Going beyond T2′ by ruling out fractions of an electron

Example 1: Cl₂⁺ at 3.30 Å (doublet), in 6-31G

Cl₂⁺, with its nuclei 3.30 Å apart along z. We keep 13 electrons in 16 localized ROHF/6-31G orbitals of the doublet, and freeze 20 core electrons. They are 6 filled, 1 half filled, 1 empty valence and 8 outer.

H is the Hamiltonian in these orbitals, defined by its integrals rounded to doubles, and E₀ is its lowest doublet energy, in this finite basis and not the continuum. Energies are in millihartree, measured from the Hartree–Fock energy, rounded to −918.27754 hartree. Hartree–Fock means the solution that our iterations reach, which need not be the lowest. Bounds are proved, rounding errors included, and other numbers are only computed. The bounds are rounded outwards, and the windows between them come from the printed numbers, as do percentages. A solve can stop short of its optimum, usually by under 0.1 millihartree, so two solves of the same program can differ slightly.

A lower bound L comes from a semidefinite program that writes H − L as a sum of squares, plus terms that vanish at this electron number and spin. The P, Q and G conditions supply the squares O†O in which O is a sum of terms a_p a_q (P), of terms a†_p a†_q (Q), or of terms a†_p a_q and a constant (G). The T2′ condition supplies (C + u)†(C + u) + (C + v)(C + v)†, whose three-body parts cancel. Here C is a sum of cubic terms a†_p a_q a_r, and u and v are sums of single annihilators. We take the state with S_z = S, and use the terms of T2′ that change S_z by ½. The dual program minimizes the energy over one- and two-electron density matrices that give the vanishing terms a zero mean and no allowed square a negative one. No real state need have these relaxed density matrices.

An upper bound comes from a trial state, for which we try two or more choices of orbitals and starting point, suggested by a rough solve with T2′, and keep the most promising. Apart from the bound, we compute the state's second-order perturbation correction, from a random sample of its terms if there are too many to sum. After the rough solve, each solve starts near the trial state's density matrices or from an earlier solution, so a relaxed value that hardly affects the lower bound can stay too close to the trial state's.

A selected-CI trial state of about 1 million determinants in atom-centred orbitals gives E₀ ≤ −241.7, and second-order perturbation theory would lower its energy by less than 0.01. P, Q and G give E₀ ≥ −302.3, so the window between the bounds is 60.6 wide. Adding T2′ gives E₀ ≥ −277.8, a window of 36.1. The rest of T2′, and the T1 condition, whose C is a sum of terms a_p a_q a_r, would together add 1.4.

To see what the relaxed density matrices of T2′ still get wrong, we recombine the orbitals into orthonormal ones that each lie on one atom. An arrow gives the neighbour that a hybrid points to. Outer orbitals lie beyond the valence shells.
number | orbital | occupation in the trial state | relaxed
1 | s(Cl1) | 1.99 | 1.99
2 | px(Cl1) | 1.49 | 1.53
3 | py(Cl1) | 1.50 | 1.51
4 | py(Cl2) | 1.49 | 1.50
5 | p(Cl1→Cl2) | 1.49 | 1.44
6 | p(Cl2→Cl1) | 1.49 | 1.44
7 | s(Cl2) | 1.99 | 1.99
8 | px(Cl2) | 1.50 | 1.54
9–12 | outer(Cl1) | 0.04 | 0.03
13–16 | outer(Cl2) | 0.04 | 0.03

The number N_A of electrons in any set A of these orbitals has integer eigenvalues, so (N_A − k)(N_A − k − 1) ≥ 0 for every integer k. If N_A has the mean k + f, with 0 ≤ f < 1, this says that its variance is at least f(1 − f). That is a condition on the two-electron density matrix, but P, Q, G and T2′ don't always imply it. Where it fails, we let X be the sum of the most violated of these operators, and bound H − μX, which lies below H for μ ≥ 0. The bound is concave in μ, and its slope is minus the relaxed mean of X. So the first slope limits the gain, and the best μ is where that mean changes sign. We round the largest possible gains up.

Each of up to four rounds tests one or more sets that hold all the orbitals of an atom or a fragment. Later rounds skip those that were far from violated, but always keep the tightest. Each round also runs a local search over all sets from 300 random starts, but we list and use the set that this finds only if it is violated by at least 0.01, and by 15% more than the others. We start at the μ whose largest possible gain is about 45% of the distance from the bound to the trial energy with its second-order correction, and choose up to five more from the results so far and the distance that is left.

Round 1.
set | mean and variance in the trial state | relaxed | relaxed variance − f(1 − f)
A1 = {1–3, 5, 9–12}, on Cl1 | 6.500, 0.256 | 6.500, 0.021 | 0.021 − 0.500·0.500 = −0.229
Take X = (N_A1 − 6)(N_A1 − 7), whose relaxed mean is −0.229.
μ | largest possible gain | E₀ ≥ | gain | relaxed mean of N_A1 | of X
71 | 16.3 | −262.0 | 15.8 | 6.50 | −0.210
140 | 32.1 | −249.6 | 28.2 | 6.50 | −0.114
190 | 43.6 | −248.9 | 28.9 | 6.50 | 0.130
170 | 39.0 | −248.0 | 29.8 | 6.50 | −0.002
We keep μ = 170, which leaves a window of 6.3.

Round 2, keeping what we have subtracted so far.
set | mean and variance in the trial state | relaxed | relaxed variance − f(1 − f)
A1 | 6.500, 0.256 | 6.500, 0.248 | 0.248 − 0.500·0.500 = −0.002
Too little violation is left in these sets to be worth another round.

So the best try gives −248.0 ≤ E₀ ≤ −241.7, and these inequalities have closed 83% of the window that T2′ left.

Example 2: the radical cation of acetyl fluoride with its C1–C2 bond stretched to 3.75 Å, in the valence orbitals of 6-31G

The definitions and methods carry over from above, with every symbol now referring to this example.

C₂H₃FO⁺, the radical cation of acetyl fluoride (SMILES CC(=O)F, with its heavy atoms numbered from the left), with its C1–C2 bond stretched from 1.53 to 3.75 Å. Its nuclei are fixed at these points, in Å:
C1 −0.886 −2.804 0
C2 0.313 0.749 0
O 1.484 0.86 0
F −0.602 1.646 0
H5 −1.47 −2.912 0.93
H6 −0.079 −3.547 0
H7 −1.47 −2.912 −0.93
We keep 23 electrons in 19 localized ROHF/6-31G valence orbitals of the doublet, freeze 8 core electrons and leave out everything beyond the span of the intrinsic atomic orbitals (built on a minimal ANO-RCC basis). They are 11 filled, 1 half filled and 7 empty valence.

Energies are in millihartree, measured from the Hartree–Fock energy, rounded to −251.17515 hartree.

A selected-CI trial state of about 1 million determinants in localized orbitals gives E₀ ≤ −201.4, and second-order perturbation theory would lower its energy by 0.08. P, Q and G give E₀ ≥ −288.1, so the window between the bounds is 86.7 wide. Adding T2′ gives E₀ ≥ −224.3, a window of 22.9. The rest of T2′, and the T1 condition, whose C is a sum of terms a_p a_q a_r, would together add 16.5.

To see what the relaxed density matrices of T2′ still get wrong, we recombine the orbitals into orthonormal ones that each lie on one atom.
number | orbital | occupation in the trial state | relaxed
1 | sp(C1→H5) | 1.24 | 1.19
2 | s(H5) | 0.76 | 0.79
3 | sp(C1→H6) | 1.23 | 1.18
4 | s(H6) | 0.76 | 0.79
5 | sp(C1→H7) | 1.24 | 1.19
6 | s(H7) | 0.76 | 0.79
7 | sp(C2→O) | 0.81 | 0.81
8 | sp(O→C2) | 1.23 | 1.24
9 | sp(C2) | 1.14 | 1.06
10 | p(O) | 1.61 | 1.51
11 | pz(C2) | 0.75 | 0.75
12 | pz(O) | 1.38 | 1.39
13 | sp(C2→F) | 0.84 | 0.83
14 | sp(F→C2) | 1.37 | 1.34
15 | sp(O) | 1.99 | 1.98
16 | sp(F) | 1.99 | 1.98
17 | p(F) | 1.93 | 1.92
18 | pz(F) | 1.88 | 1.87
19 | p(C1) | 0.10 | 0.39

Round 1.
set | mean and variance in the trial state | relaxed | relaxed variance − f(1 − f)
A1 = {7–18}, on C2, O and F | 16.915, 0.078 | 16.666, 0.046 | 0.046 − 0.666·0.334 = −0.176
A2 = {1, 3, 5, 19}, on C1 | 3.804, 1.069 | 3.959, 1.034 | 1.034 − 0.959·0.041 = 0.995
A3 = {7, 9, 11, 13}, on C2 | 3.547, 1.100 | 3.442, 1.082 | 1.082 − 0.442·0.558 = 0.835
A4 = {8, 10, 12, 15}, on O | 6.208, 0.721 | 6.116, 0.704 | 0.704 − 0.116·0.884 = 0.601
A5 = {14, 16–18}, on F | 7.160, 0.468 | 7.108, 0.471 | 0.471 − 0.108·0.892 = 0.375
Take X = (N_A1 − 16)(N_A1 − 17), whose relaxed mean is −0.176.
μ | largest possible gain | E₀ ≥ | gain | relaxed mean of N_A1 | of X
58 | 10.3 | −215.1 | 9.2 | 16.72 | −0.143
120 | 21.2 | −207.8 | 16.5 | 16.79 | −0.094
170 | 30.0 | −204.3 | 20.0 | 16.86 | −0.038
230 | 40.5 | −203.1 | 21.2 | 16.89 | −0.004
260 | 45.8 | −203.0 | 21.3 | 16.90 | 0.001
We keep μ = 260, which leaves a window of 1.6.

Round 2, keeping what we have subtracted so far.
set | mean and variance in the trial state | relaxed | relaxed variance − f(1 − f)
A1 | 16.915, 0.078 | 16.898, 0.092 | 0.092 − 0.898·0.102 = 0.000
Too little violation is left in these sets to be worth another round.

So the best try gives −203.0 ≤ E₀ ≤ −201.4, and these inequalities have closed 93% of the window that T2′ left.

Example 3: CoCH₃ with its Co–C bond stretched to 3.30 Å (triplet), in the valence orbitals of 6-31G

The definitions and methods carry over from above, with every symbol now referring to this example.

CoCH₃, with its Co–C bond stretched from 1.93 to 3.30 Å. Its nuclei are fixed at these points, in Å:
Co 0 −0.856 0
C 0 2.444 0
H3 0.517 2.82 0.895
H4 0.517 2.82 −0.895
H5 −1.034 2.82 0
We keep 16 electrons in 13 localized ROHF/6-31G valence orbitals of the triplet, freeze 20 core electrons and leave out everything beyond the span of the intrinsic atomic orbitals (built on a minimal ANO-RCC basis, with no 4p shell on Co). They are 7 filled, 2 half filled and 4 empty valence.

H is the Hamiltonian in these orbitals, defined by its integrals rounded to doubles, and E₀ is its lowest triplet energy, in this finite basis and not the continuum. Energies are in millihartree, measured from the Hartree–Fock energy, rounded to −1420.56140 hartree.

A selected-CI trial state of about 33,000 determinants in atom-centred orbitals gives E₀ ≤ −122.1, and second-order perturbation theory would lower its energy by less than 0.01. P, Q and G give E₀ ≥ −191.2, so the window between the bounds is 69.1 wide. Adding T2′ gives E₀ ≥ −143.8, a window of 21.7. The rest of T2′, and the T1 condition, whose C is a sum of terms a_p a_q a_r, would together add 7.4.

To see what the relaxed density matrices of T2′ still get wrong, we recombine the orbitals into orthonormal ones that each lie on one atom.
number | orbital | occupation in the trial state | relaxed
1 | d(Co) | 1.00 | 1.22
2 | d′(Co) | 1.00 | 1.22
3 | d′′(Co) | 1.10 | 1.23
4 | s(Co) | 1.86 | 1.48
5 | sp(C→Co) | 1.05 | 1.10
6 | sp(C→H3) | 1.11 | 1.11
7 | s(H3) | 0.89 | 0.89
8 | sp(C→H4) | 1.11 | 1.11
9 | s(H4) | 0.89 | 0.89
10 | sp(C→H5) | 1.11 | 1.11
11 | s(H5) | 0.89 | 0.89
12 | d′′′(Co) | 2.00 | 1.88
13 | d′′′′(Co) | 2.00 | 1.88

Round 1.
set | mean and variance in the trial state | relaxed | relaxed variance − f(1 − f)
A1 = {1–4, 12, 13}, on Co | 8.959, 0.051 | 8.907, 0.135 | 0.135 − 0.907·0.093 = 0.051
A2 = {5, 6, 8, 10}, on C | 4.377, 1.112 | 4.420, 1.142 | 1.142 − 0.420·0.580 = 0.898
A3 = {1–3, 12, 13}, found by a search | 7.097, 0.089 | 7.428, 0.061 | 0.061 − 0.428·0.572 = −0.184
Take X = (N_A3 − 7)(N_A3 − 8), whose relaxed mean is −0.184.
μ | largest possible gain | E₀ ≥ | gain | relaxed mean of N_A3 | of X
53 | 9.8 | −134.8 | 9.0 | 7.41 | −0.158
110 | 20.3 | −127.3 | 16.5 | 7.34 | −0.103
150 | 27.6 | −124.2 | 19.6 | 7.25 | −0.041
190 | 35.0 | −123.8 | 20.0 | 7.19 | 0.016
170 | 31.3 | −123.8 | 20.0 | 7.20 | −0.007
We keep μ = 170, which leaves a window of 1.7.

Round 2, keeping what we have subtracted so far.
set | mean and variance in the trial state | relaxed | relaxed variance − f(1 − f)
A1 | 8.959, 0.051 | 8.942, 0.073 | 0.073 − 0.942·0.058 = 0.018
Too little violation is left in these sets to be worth another round.

So the best try gives −123.8 ≤ E₀ ≤ −122.1, and these inequalities have closed 92% of the window that T2′ left.

Example 4: the radical cation of sulfine with its S–O bond stretched to 3.25 Å, in the valence orbitals of 6-31G

The definitions and methods carry over from above, with every symbol now referring to this example.

CH₂OS⁺, the radical cation of sulfine (SMILES C=S=O), with its S–O bond stretched from 1.42 to 3.25 Å. Its nuclei are fixed at these points, in Å:
C 0.029 −1.683 0
S 0.803 −0.136 0
O −1.573 2.082 0
H4 0.616 −2.593 0
H5 −1.053 −1.785 0
We keep 17 electrons in 14 localized ROHF/6-31G valence orbitals of the doublet, freeze 14 core electrons and leave out everything beyond the span of the intrinsic atomic orbitals (built on a minimal ANO-RCC basis). They are 8 filled, 1 half filled and 5 empty valence.

H is the Hamiltonian in these orbitals, defined by its integrals rounded to doubles, and E₀ is its lowest doublet energy, in this finite basis and not the continuum. Energies are in millihartree, measured from the Hartree–Fock energy, rounded to −510.72665 hartree.

A selected-CI trial state of about 200,000 determinants in atom-centred orbitals gives E₀ ≤ −294.8, and second-order perturbation theory would lower its energy by less than 0.01. P, Q and G give E₀ ≥ −340.8, so the window between the bounds is 46.0 wide. Adding T2′ gives E₀ ≥ −304.4, a window of 9.6. The rest of T2′, and the T1 condition, whose C is a sum of terms a_p a_q a_r, would together add 2.7.

To see what the relaxed density matrices of T2′ still get wrong, we recombine the orbitals into orthonormal ones that each lie on one atom.
number | orbital | occupation in the trial state | relaxed
1 | sp(C→S) | 1.00 | 1.00
2 | sp(S→C) | 1.00 | 1.01
3 | pz(C) | 0.68 | 0.74
4 | pz(S) | 1.32 | 1.33
5 | sp(C→H4) | 1.22 | 1.21
6 | s(H4) | 0.77 | 0.78
7 | sp(C→H5) | 1.22 | 1.20
8 | s(H5) | 0.77 | 0.78
9 | s(S) | 1.98 | 1.98
10 | p(S→O) | 1.04 | 1.11
11 | p(O→S) | 1.99 | 1.79
12 | s(O) | 2.00 | 2.00
13 | p(O) | 1.00 | 1.04
14 | pz(O) | 1.00 | 1.04

Round 1.
set | mean and variance in the trial state | relaxed | relaxed variance − f(1 − f)
A1 = {11–14}, on O | 5.996, 0.004 | 5.866, 0.005 | 0.005 − 0.866·0.134 = −0.111
A2 = {1, 3, 5, 7}, on C | 4.118, 1.168 | 4.149, 1.146 | 1.146 − 0.149·0.851 = 1.019
A3 = {2, 4, 9, 10}, on S | 5.350, 0.581 | 5.428, 0.556 | 0.556 − 0.428·0.572 = 0.311
Take X = (N_A1 − 5)(N_A1 − 6), whose relaxed mean is −0.111.
μ | largest possible gain | E₀ ≥ | gain | relaxed mean of N_A1 | of X
39 | 4.4 | −300.7 | 3.7 | 5.91 | −0.080
78 | 8.7 | −298.2 | 6.2 | 5.95 | −0.045
140 | 15.6 | −296.9 | 7.5 | 5.99 | −0.002
160 | 17.8 | −296.9 | 7.5 | 6.00 | 0.000
We keep μ = 140, which leaves a window of 2.1.

Round 2, keeping what we have subtracted so far.
set | mean and variance in the trial state | relaxed | relaxed variance − f(1 − f)
A1 | 5.996, 0.004 | 5.994, 0.005 | 0.005 − 0.994·0.006 = −0.001
Too little violation is left in these sets to be worth another round.

So the best try gives −296.9 ≤ E₀ ≤ −294.8, and these inequalities have closed 78% of the window that T2′ left.

Example 5: VO₂⁻ with its V–O3 bond stretched to 3.35 Å (triplet), in the valence orbitals of 6-31G

The definitions and methods carry over from above, with every symbol now referring to this example.

VO₂⁻, linear at the metal, with its V–O3 bond stretched from 1.64 to 3.35 Å. Its nuclei are fixed at these points, in Å:
V 0 0 0.351
O2 0 0 1.991
O3 0 0 −2.999
We keep 18 electrons in 14 localized ROHF/6-31G valence orbitals of the triplet, freeze 22 core electrons and leave out everything beyond the span of the intrinsic atomic orbitals (built on a minimal ANO-RCC basis, with no 4p shell on V). They are 8 filled, 2 half filled and 4 empty valence.

H is the Hamiltonian in these orbitals, defined by its integrals rounded to doubles, and E₀ is its lowest triplet energy, in this finite basis and not the continuum. Energies are in millihartree, measured from the Hartree–Fock energy, rounded to −1092.27098 hartree.

A selected-CI trial state of about 33,000 determinants in atom-centred orbitals gives E₀ ≤ −173.7, and second-order perturbation theory would lower its energy by less than 0.01. P, Q and G give E₀ ≥ −222.7, so the window between the bounds is 49.0 wide. Adding T2′ gives E₀ ≥ −199.2, a window of 25.5. The rest of T2′, and the T1 condition, whose C is a sum of terms a_p a_q a_r, would together add 0.6.

To see what the relaxed density matrices of T2′ still get wrong, we recombine the orbitals into orthonormal ones that each lie on one atom.
number | orbital | occupation in the trial state | relaxed
1 | dz²(V→O2) | 0.58 | 0.60
2 | sp(O2→V) | 1.47 | 1.47
3 | dxz(V) | 0.36 | 0.39
4 | px(O2) | 1.65 | 1.64
5 | dyz(V) | 0.36 | 0.39
6 | py(O2) | 1.65 | 1.64
7 | s(V) | 1.53 | 1.58
8 | p(O3→V) | 1.44 | 1.26
9 | s(O2) | 1.97 | 1.98
10 | s(O3) | 2.00 | 2.00
11 | px(O3) | 1.00 | 1.41
12 | py(O3) | 2.00 | 1.78
13 | dxy(V) | 0.99 | 0.93
14 | dx²−y²(V) | 0.99 | 0.93

Round 1.
set | mean and variance in the trial state | relaxed | relaxed variance − f(1 − f)
A1 = {8, 10–12}, on O3 | 6.441, 0.249 | 6.457, 0.069 | 0.069 − 0.457·0.543 = −0.179
A2 = {1, 3, 5, 7, 13, 14}, on V | 4.812, 0.691 | 4.825, 0.554 | 0.554 − 0.825·0.175 = 0.410
A3 = {2, 4, 6, 9}, on O2 | 6.746, 0.478 | 6.718, 0.472 | 0.472 − 0.718·0.282 = 0.270
Take X = (N_A1 − 6)(N_A1 − 7), whose relaxed mean is −0.179.
μ | largest possible gain | E₀ ≥ | gain | relaxed mean of N_A1 | of X
64 | 11.5 | −188.8 | 10.4 | 6.46 | −0.141
130 | 23.3 | −181.8 | 17.4 | 6.47 | −0.064
220 | 39.4 | −183.2 | 16.0 | 6.79 | 0.187
190 | 34.1 | −180.6 | 18.6 | 6.56 | 0.031
160 | 28.7 | −180.5 | 18.7 | 6.49 | −0.022
180 | 32.3 | −180.4 | 18.8 | 6.54 | 0.010
We keep μ = 180, which leaves a window of 6.7.

Round 2, keeping what we have subtracted so far.
set | mean and variance in the trial state | relaxed | relaxed variance − f(1 − f)
A1 | 6.441, 0.249 | 6.538, 0.259 | 0.259 − 0.538·0.462 = 0.010
A3 | 6.746, 0.478 | 6.733, 0.465 | 0.465 − 0.733·0.267 = 0.269
Too little violation is left in these sets to be worth another round.

So the best try gives −180.4 ≤ E₀ ≤ −173.7, and these inequalities have closed 74% of the window that T2′ left.

Example 6: SeF at 3.10 Å (doublet), in 6-31G*

The definitions and methods carry over from above, with every symbol now referring to this example.

SeF, with its nuclei 3.10 Å apart along z. We keep 13 electrons in 31 localized ROHF/6-31G* orbitals of the doublet, and freeze 30 core electrons. They are 6 filled, 1 half filled, 1 empty valence and 23 outer.

H is the Hamiltonian in these orbitals, defined by its integrals rounded to doubles, and E₀ is its lowest doublet energy, in this finite basis and not the continuum. Energies are in millihartree, measured from the Hartree–Fock energy, rounded to −2498.72061 hartree.

A selected-CI trial state of about 1 million determinants in atom-centred orbitals gives E₀ ≤ −389.6, and second-order perturbation theory would lower its energy by 0.54. P, Q and G give E₀ ≥ −492.7, so the window between the bounds is 103.1 wide. Adding T2′ gives E₀ ≥ −405.9, a window of 16.3. The rest of T2′, and the T1 condition, whose C is a sum of terms a_p a_q a_r, would together add 4.0.

To see what the relaxed density matrices of T2′ still get wrong, we recombine the orbitals into orthonormal ones that each lie on one atom. Outer orbitals lie beyond the valence shells.
number | orbital | occupation in the trial state | relaxed
1 | s(Se) | 1.96 | 1.96
2 | px(Se) | 1.96 | 1.44
3 | p(Se→F) | 0.97 | 1.01
4 | p(F→Se) | 1.02 | 1.58
5 | s(F) | 1.98 | 1.98
6 | py(F) | 1.98 | 1.75
7 | px(F) | 1.98 | 1.74
8 | py(Se) | 0.99 | 1.36
9–22 | outer(Se) | 0.10 | 0.11
23–31 | outer(F) | 0.07 | 0.07

Round 1.
set | mean and variance in the trial state | relaxed | relaxed variance − f(1 − f)
A1 = {1–3, 8–22}, on Se | 5.976, 0.038 | 5.870, 0.023 | 0.023 − 0.870·0.130 = −0.090
Take X = (N_A1 − 5)(N_A1 − 6), whose relaxed mean is −0.090.
μ | largest possible gain | E₀ ≥ | gain | relaxed mean of N_A1 | of X
78 | 7.1 | −401.8 | 4.1 | 5.97 | 0.005
47 | 4.3 | −402.4 | 3.5 | 5.92 | −0.046
We keep μ = 78, which leaves a window of 12.2.

Round 2, keeping what we have subtracted so far.
set | mean and variance in the trial state | relaxed | relaxed variance − f(1 − f)
A1 | 5.976, 0.038 | 5.973, 0.031 | 0.031 − 0.973·0.027 = 0.005
A2 = {6, 7, 24, 25, 27, 28, 31}, found by a search | 3.995, 0.010 | 3.559, 0.214 | 0.214 − 0.559·0.441 = −0.033
Take X = (N_A2 − 3)(N_A2 − 4), whose relaxed mean is −0.033.
μ | largest possible gain | E₀ ≥ | gain | relaxed mean of N_A2 | of X
160 | 5.3 | −481.6 | −79.8 | 2.17 | 1.852
110 | 3.7 | −417.4 | −15.6 | 3.04 | 0.514
75 | 2.5 | −407.4 | −5.6 | 3.42 | 0.178
37 | 1.3 | −402.6 | −0.8 | 3.55 | 0.077
18 | 0.6 | −401.7 | 0.1 | 3.56 | 0.027
9.9 | 0.4 | −401.5 | 0.3 | 3.59 | 0.001
We keep μ = 9.9, which leaves a window of 11.9.

Round 3, keeping what we have subtracted so far.
set | mean and variance in the trial state | relaxed | relaxed variance − f(1 − f)
A1 | 5.976, 0.038 | 5.972, 0.035 | 0.035 − 0.972·0.028 = 0.008
Too little violation is left in these sets to be worth another round.

So the best try gives −401.5 ≤ E₀ ≤ −389.6, and these inequalities have closed 27% of the window that T2′ left.